Bound states of a tree with five attractive vertices and one lead

The wires are HK, IL, JM of length 1; AB, BC, CD, DE, DG, EF, EH, HI, HJ, KN of length 2. A half-infinite lead starts at F. A continuous ψ has the energy ∫ψ′² + Σαψ(vertex)², with α = −1 at J; α = −1/2 at C, D, I and L; α = 0 at E, G, M and N; α = 1 at A, B and H; α = 2 at K; α = 3 at F. Count the levels λ = −κ² below the continuum, and bound them.

Bounds on λ and κ are rounded outwards (lower ones down, upper ones up), and for the supersolution κ coth κℓ is rounded down and κ/sinh κℓ up. Percentages and factors come from the printed bounds, and are rounded up.

For given vertex values, named after the vertices, the least energy is approached with ψ linear on the wires and nearly constant on the leads:

3A²/2 + 2B² + C²/2 + D² + 3E²/2 + 7F²/2 + G²/2 + 7H²/2 + I² + J²/2 + 7K²/2 + L²/2 + M² + N²/2 − AB − BC − CD − DE − DG − EF − EH − HI − HJ − 2HK − 2IL − 2JM − KN
= (3/2)(A − B/3)² + (11/6)(B − 3C/11)² + (4/11)(C − 11D/8)² + (7/2)(F − E/7)² + (1/2)(G − D)² − (3/16)(D + 8E/3)² + (58/21)(E − 21H/116)² + (1/2)(L − 2I)² − (I + H/2)² + (M − J)² − (1/2)(J + H)² + (965/232)(H − 232K/965)² + (6291/1930)(K − 965N/6291)² + (2663/6291)N².

With three negative squares, there are exactly three negative levels.

Cutting every wire at its midpoint lowers all levels, and forcing ψ = 0 at a vertex's neighbours raises the lowest. Either way, each attractive vertex is left at the centre of a star, whose κ solves one equation.

vertex | cut star | pinned star
C | κ[2 tanh(κ)] = 1/2, κ ≤ 0.522 | unbound: Σ1/ℓ = 1 ≥ 1/2
D | κ[3 tanh(κ)] = 1/2, κ ≤ 0.42 | unbound: Σ1/ℓ = 3/2 ≥ 1/2
I | κ[tanh(κ/2) + tanh(κ)] = 1/2, κ ≤ 0.602 | unbound: Σ1/ℓ = 3/2 ≥ 1/2
J | κ[tanh(κ/2) + tanh(κ)] = 1, κ ≤ 0.888 | unbound: Σ1/ℓ = 3/2 ≥ 1
L | κ[tanh(κ/2)] = 1/2, κ ≤ 1.044 | unbound: Σ1/ℓ = 1 ≥ 1/2

So λ₁ ≥ −1.09. No pinned star binds, though the network does.

For given vertex values, the least energy plus κ²∫ψ² is a quadratic form. Its matrix Q has the diagonal α + κ×(leads) + Σκ coth κℓ and the off-diagonals −κ/sinh κℓ. At κ = 0.67, (κ coth κℓ, κ/sinh κℓ) is (1.145, 0.929) for ℓ = 1; (0.768, 0.377) for ℓ = 2. Rounded down and applied to (1, 1, 1, 1, 2, 1, 1, 5, 35, 16, 2, 51, 13, 1), Q gives

A: 1.768×1 − 0.377×1 = 1.391
B: 2.536×1 − 0.377×(1 + 1) = 1.782
C: 1.036×1 − 0.377×(1 + 1) = 0.282
D: 1.804×1 − 0.377×(1 + 2 + 1) = 0.296
E: 2.304×2 − 0.377×(1 + 1 + 5) = 1.969
F: 4.438×1 − 0.377×2 = 3.684
G: 0.768×1 − 0.377×1 = 0.391
H: 4.449×5 − 0.377×(2 + 35 + 16) − 0.929×2 = 0.406
I: 1.413×35 − 0.377×5 − 0.929×51 = 0.191
J: 0.913×16 − 0.377×5 − 0.929×13 = 0.646
K: 3.913×2 − 0.929×5 − 0.377×1 = 2.804
L: 0.645×51 − 0.929×35 = 0.38
M: 1.145×13 − 0.929×16 = 0.021
N: 0.768×1 − 0.377×2 = 0.014

Such a positive vector with no negative row (a supersolution) makes Q positive semidefinite, so λ₁ ≥ −0.4489. In general Q has one negative pivot for each level below −κ². Take the pivots from A to N.

At κ = 0.659 they are 1.76, 2.44, 0.962, 1.63, 2.19, 4.35, 0.669, 4.36, 1.37, 0.867, 3.69, 0.0056, 0.023, 0.657, and at 0.658 the negative one is M's −0.015, so −0.4343 ≤ λ₁ ≤ −0.4329.
At κ = 0.593 they are 1.72, 2.34, 0.862, 1.46, 2.04, 4.23, 0.600, 4.18, 1.29, 0.790, 3.60, −0.077, 0.00044, 0.495, and at 0.592 the negative ones are L's −0.079 and M's −0.0021, so −0.3517 ≤ λ₂ ≤ −0.3504.
At κ = 0.234 they are 1.54, 1.92, 0.451, 0.592, 1.22, 3.58, 0.0098, 0.671, 0.708, 0.038, −28.0, 0.425, −3.70, 0.456, and at 0.233 the negative ones are H's −0.80, L's −0.29 and M's −0.14, so −0.05476 ≤ λ₃ ≤ −0.05428.

Against those upper bounds, κ² of the deepest cut stars overstates the binding energies by at most a factor of 2.6, a factor of 2.3 and a factor of 6.7, and the supersolution, with κ set just above the numerical ground state's, overstates the first by at most 3.7%.